A relativistic kinetic energy with a quadratic-plus-cubic potential in three dimensions

(a) A particle in three dimensions has H = √(p² + M²) + V with M = 0 and V = 2r³ + r²/2 (ħ = c = 1). Enclose its lowest energy E₀ with angular momentum ℓ = 1.
(b) As in (a), with V = 4r³ + r²/2.

Bounds are rounded outwards (lower ones down, upper ones up), and Kato's constant is rounded down. Gaps and percentages come from the rounded numbers as printed.

(a) Writing ψ = rYf(r), with Y a spherical harmonic, makes f a radial function in 5 dimensions, on which |p| acts as it does there. As e^(−t|p|) preserves positivity, Barta's |p| ≥ (|p|φ)/φ holds for φ > 0. On the Poisson kernel b(b² + r²)^(−3), and on its integral over b, |p| acts as −∂/∂b.

Kato's inequality has the constant π/2 > 25/16 here, so |p| ≥ (25/16)/r. With U = V + (25/16)/r,
  r(U − 37/12) = 2r⁴ + r³/2 − 37r/12 + 25/16 = 2(r² + r/8 − 1/2)² + (17/9)(r − 3/4)² + 23r²/288 ≥ 0
so E₀ ≥ 37/12 > 3.08.

φ = (16/25 + r²)^(−2) gives |p| ≥ (16/5)/(16/25 + r²). With U = V + (16/5)/(16/25 + r²),
  (25r² + 16)(U − 56/15) = 50r⁵ + 25r⁴/2 + 32r³ − 256r²/3 + 304/15 = (r − 2/3)²(50r³ + 475r²/6 + 346r/3 + 1118/57) + (7000/513)(r − 23/25)² ≥ 0
so E₀ ≥ 56/15 > 3.73.

φ = (81/100 + r²)^(−3) gives |p| ≥ (9/2 − 10r²/9)/(81/100 + r²). With U = V + (9/2 − 10r²/9)/(81/100 + r²),
  (100r² + 81)(U − 157/40) = 200r⁵ + 50r⁴ + 162r³ − 4168r²/9 + 5283/40 = (r − 3/4)²(200r³ + 350r² + 1149r/2 + 9919/72) + 64(r − 11/12)² + 79r/96 + 4637/5760 ≥ 0
so E₀ ≥ 157/40 > 3.92.

Upper bound. The state f = e^(−a²r²/2) has ⟨H⟩ = 8a/(3√π) + 16/(√π·a³) + 5/(4a²). That is least near a = 2.16, and a = 2 gives E₀ ≤ 16/(3√π) + 2/√π + 5/16 = 5/16 + 22/(3√π) < 4.45.

So 3.92 ≤ E₀ ≤ 4.45, a gap of 12% of the height above M + min V (4.41). Numerically (uncertified) E₀ ≈ 4.412. On the same scale the lower bounds 3.08, 3.73 and 3.92 miss it by 30%, 15% and 11%, and the upper by 0.86%.

(b) Kato's inequality has the constant π/2 > 25/16 here, so |p| ≥ (25/16)/r. With U = V + (25/16)/r,
  r(U − 7/2) = 4r⁴ + r³/2 − 7r/2 + 25/16 = r(r − 1/2)²(4r + 9/2) + (7/2)(r − 37/56)² + 31/896 ≥ 0
so E₀ ≥ 7/2 = 3.5.

φ = (1/4 + r²)^(−2) gives |p| ≥ 2/(1/4 + r²). With U = V + 2/(1/4 + r²),
  (4r² + 1)(U − 64/15) = 16r⁵ + 2r⁴ + 4r³ − 497r²/30 + 56/15 = r(r − 2/3)²(16r² + 70r/3 + 28) + (280/27)(r − 3/5)² + 7r²/270 ≥ 0
so E₀ ≥ 64/15 > 4.26.

φ = (9/16 + r²)^(−3) gives |p| ≥ (15/4 − 4r²/3)/(9/16 + r²). With U = V + (15/4 − 4r²/3)/(9/16 + r²),
  (16r² + 9)(U − 364/81) = 64r⁵ + 8r⁴ + 36r³ − 14375r²/162 + 176/9 = (r − 2/3)²(64r³ + 280r²/3 + 132r + 44) + 289r²/162 ≥ 0
so E₀ ≥ 364/81 > 4.49.

Upper bound. The state f = e^(−a²r²/2) has ⟨H⟩ = 8a/(3√π) + 32/(√π·a³) + 5/(4a²). That is least near a = 2.52, and a = 5/2 gives E₀ ≤ 20/(3√π) + 256/(125√π) + 1/5 < 5.12.

So 4.49 ≤ E₀ ≤ 5.12, a gap of 12% of the height above M + min V (5.12). Numerically (uncertified) E₀ ≈ 5.115. On the same scale the lower bounds 3.50, 4.26 and 4.49 miss it by 32%, 17% and 12%, and the upper by under 1%.